CH⁶⁺ at a bond length of 0.5, 5dπ state: a lower bound for an excited state, by cutting at its nodes

An electron moves around two fixed nuclei on the z axis: A, of charge 6, at z = −0.25, and B, of charge 1, at z = 0.25. Its distances are a from A and b from B. In atomic units, without the constant Coulomb energy between A and B,
  H = −∇²/2 + V, with V = −6/a − 1/b.
Use the prolate spheroidal coordinates λ = 2(a + b) and μ = 2(a − b), and let p = λ² − μ², so that λ ≥ 1, −1 ≤ μ ≤ 1 and V = 20μ/p − 28λ/p. The eigenfunctions with angular momentum 1 about the axis can be taken to be (x + iy) times a function of λ times a function of μ. E is the energy of the one with two nodes in λ and one node in μ, named here by its united-atom limit. Numerically, E ≈ −0.983421 (computed). The task is to prove E ≥ −0.986 without a basis set.

With the factor x + iy taken out, 0.125p(H + 0.986) acts as the sum of
  L = −(λ² − 1)∂²/∂λ² − 4λ∂/∂λ + 0.12325λ² − 3.5λ and
  M = −(1 − μ²)∂²/∂μ² + 4μ∂/∂μ + 2.5μ − 0.12325μ².
Let F be L's eigenvalue with two nodes, and G be M's with one node. If −0.986 is replaced by a higher energy, F + G falls, because p > 0, and it vanishes at E. So the claim is that F + G ≥ 0. Numerically F ≈ −3.9801 and G ≈ 4.0133, so the two lower bounds can afford to lose 0.0332 between them.

To bound an eigenvalue with n nodes, cut the range at any n points. Vanishing there is n conditions, so by the min–max principle the eigenvalue is at least the lowest of the pieces' own lowest eigenvalues, for functions that vanish at the cuts. Nothing is lost if the cuts are at the true nodes. By Barta's inequality, a piece's lowest eigenvalue is at least the infimum of w = Lφ/φ, or Mφ/φ, for any smooth φ that is positive inside it. Take φ to be exp(−S) times a factor that vanishes at the cuts, with separate coefficients in S on each piece. Each round works on one variable, and first tries moving its cuts, if any are free to move. If there are none, or that wins back too little of the loss, it adds a term instead. The terms to try are drawn at random from a short list, with some constants sized from the computed mean of λ on its outermost piece. They are judged by the total over the pieces, since moving the cuts can share out a gain. Optimized values are only computed. The losses come from the printed numbers, as does the final percentage, which is rounded up.

A hydrogen-like 5d orbital with this energy has its radial nodes at r ≈ 1.55 and 3.43. At that distance from the axis in the midplane, λ = √(1 + 16r²), so first cut at λ = 6.3 and 13.8.
On 1 ≤ λ ≤ 6.3, with φ = (6.3 − λ) exp(−αλ),
  w = −α²(λ² − 1) + (4α − 3.5)λ + 0.12325λ² − 2α(λ² − 1)/(6.3 − λ) + 4λ/(6.3 − λ).
The best choice is α ≈ 0.180, for which inf w ≈ −5.08.
On 6.3 ≤ λ ≤ 13.8, with φ = (13.8 − λ)(λ − 6.3) exp(−αλ),
  w = −α²(λ² − 1) + (4α − 3.5)λ + 0.12325λ² − (2 + 80.4λ − 10λ²)/((13.8 − λ)(λ − 6.3)) + 2α(20.1 − 2λ)(λ² − 1)/((13.8 − λ)(λ − 6.3)).
The best choice is α ≈ 0.249, for which inf w ≈ −4.73.
On λ ≥ 13.8, with φ = (λ − 13.8) exp(−αλ),
  w = −α²(λ² − 1) + (4α − 3.5)λ + 0.12325λ² + 2α(λ² − 1)/(λ − 13.8) − 4λ/(λ − 13.8).
The best choice is α ≈ 0.238, for which inf w ≈ −6.66.

First cut μ at the node of the united atom's spherical harmonic, μ = 0.
On −1 ≤ μ ≤ 0, with φ = −μ exp(−αμ),
  w = 2α(1 − μ²)/μ + 4 − α²(1 − μ²) + (2.5 − 4α)μ − 0.12325μ².
The best choice is α ≈ 0.000, for which inf w ≈ 1.38.
On 0 ≤ μ ≤ 1, with φ = μ exp(−αμ),
  w = 2α(1 − μ²)/μ + 4 − α²(1 − μ²) + (2.5 − 4α)μ − 0.12325μ².
The best choice is α ≈ 0.193, for which inf w ≈ 5.38.

Round 1. The bounds lose 2.7 on F and 2.6 on G, so work on F. The lowest piece is λ ≥ 13.8. A piece's level rises as it shrinks, so adjust the cuts numerically, towards equal bounds. Rounded, the new cuts are at λ = 6.5 and 14.3, and inf w on the pieces is −5.39, −5.22 and −5.39.

Round 2. The bounds lose 1.4 on F and 2.6 on G, so work on G. The lowest piece is −1 ≤ μ ≤ 0. A piece's level rises as it shrinks, so adjust the cut numerically, towards equal bounds. Rounded, the new cut is at μ = −0.1992, and inf w on the pieces is 4.0083 and 4.0079.

Round 3. The bounds lose 1.4 on F and 0.0054 on G, so work on F. An attempt to move the cuts gains little. The piece whose bound is furthest below its own computed level is λ ≥ 14.3, where the best S is about 0.236λ, for which w is 42.2, 1.3, −4.9, 17.1 and 140.4 at λ = 15, 17, 23, 36 and 63. Try another term in S:
  term | inf w on each piece
  ln(λ) | −4.57, −4.30, −2.92
  1/λ | −5.00, −4.46, −2.24
  1/(1 + λ) | −4.62, −4.39, −2.18
  λ³ | −4.91, −4.73, −5.39
  1/(20 + λ) | −4.64, −4.46, −3.04
On the unbounded piece, λ² or λ³ would send w to −∞, so neither is ever used there, and the last entry in such a row is just the old bound.
Keep 1/(1 + λ), which has the highest total, so that S = αλ + β/(1 + λ).

Round 4. The bounds lose 0.64 on F and 0.0054 on G, so work on F. The lowest piece is 1 ≤ λ ≤ 6.5. A piece's level rises as it shrinks, so adjust the cuts numerically, towards equal bounds. Rounded, the new cuts are at λ = 6.17 and 13.65, and inf w on the pieces is −4.174, −4.142 and −4.180.

Round 5. The bounds lose 0.20 on F and 0.0054 on G, so work on F. An attempt to move the cuts gains little. The piece whose bound is furthest below its own computed level is 1 ≤ λ ≤ 6.17, where the best S is about 0.32λ + 2.85/(1 + λ), for which w is −4.06, −3.96, −4.17, −3.73 and 5.37 at λ = 1.3, 2.4, 3.6, 4.7 and 5.8. Try another term in S:
  term | inf w on each piece
  1/(20 + λ) | −3.966, −3.983, −4.094
  ln(1 + λ) | −3.983, −3.975, −4.093
  ln(λ) | −4.037, −3.975, −4.093
  λ³ | −4.010, −4.022, −4.180
Keep 1/(20 + λ), which has the highest total, so that S = αλ + β/(1 + λ) + γ/(20 + λ).

Round 6. The bounds lose 0.11 on F and 0.0054 on G, so work on F. The lowest piece is λ ≥ 13.65. A piece's level rises as it shrinks, so adjust the cuts numerically, towards equal bounds. Rounded, the new cuts are at λ = 6.1895 and 13.6855, and inf w on the pieces is −3.9913, −3.9912 and −3.9912.

The bounds are now about −3.9913 and 4.0079, whose sum is safely positive. So it is enough to prove F ≥ −4 and G ≥ 4. On each piece, try subsets of the terms, and keep the fewest that leave room for rounding. Round their coefficients one at a time, optimizing the rest again. With these rounded coefficients, each piece's inequality is one for a polynomial on an interval, and is proved by Bernstein subdivision:
  1 ≤ λ ≤ 6.1895: φ = (6.1895 − λ) exp(−S) with S = 0.671λ + 2.1/(1 + λ) + 210/(20 + λ) gives w ≥ −4
  6.1895 ≤ λ ≤ 13.6855: φ = (13.6855 − λ)(λ − 6.1895) exp(−S) with S = 0.348λ + 3.2/(1 + λ) + 60/(20 + λ) gives w ≥ −4
  λ ≥ 13.6855: φ = (λ − 13.6855) exp(−S) with S = 0.3248λ + 28/(1 + λ) + 50/(20 + λ) gives w ≥ −4
  −1 ≤ μ ≤ −0.1992: φ = (−0.1992 − μ) exp(−S) with S = 0.41μ gives w ≥ 4
  −0.1992 ≤ μ ≤ 1: φ = (0.1992 + μ) exp(−S) with S = 0.42μ gives w ≥ 4
Hence F + G ≥ 0, and E ≥ −0.986, which is within 0.27% of the computed E.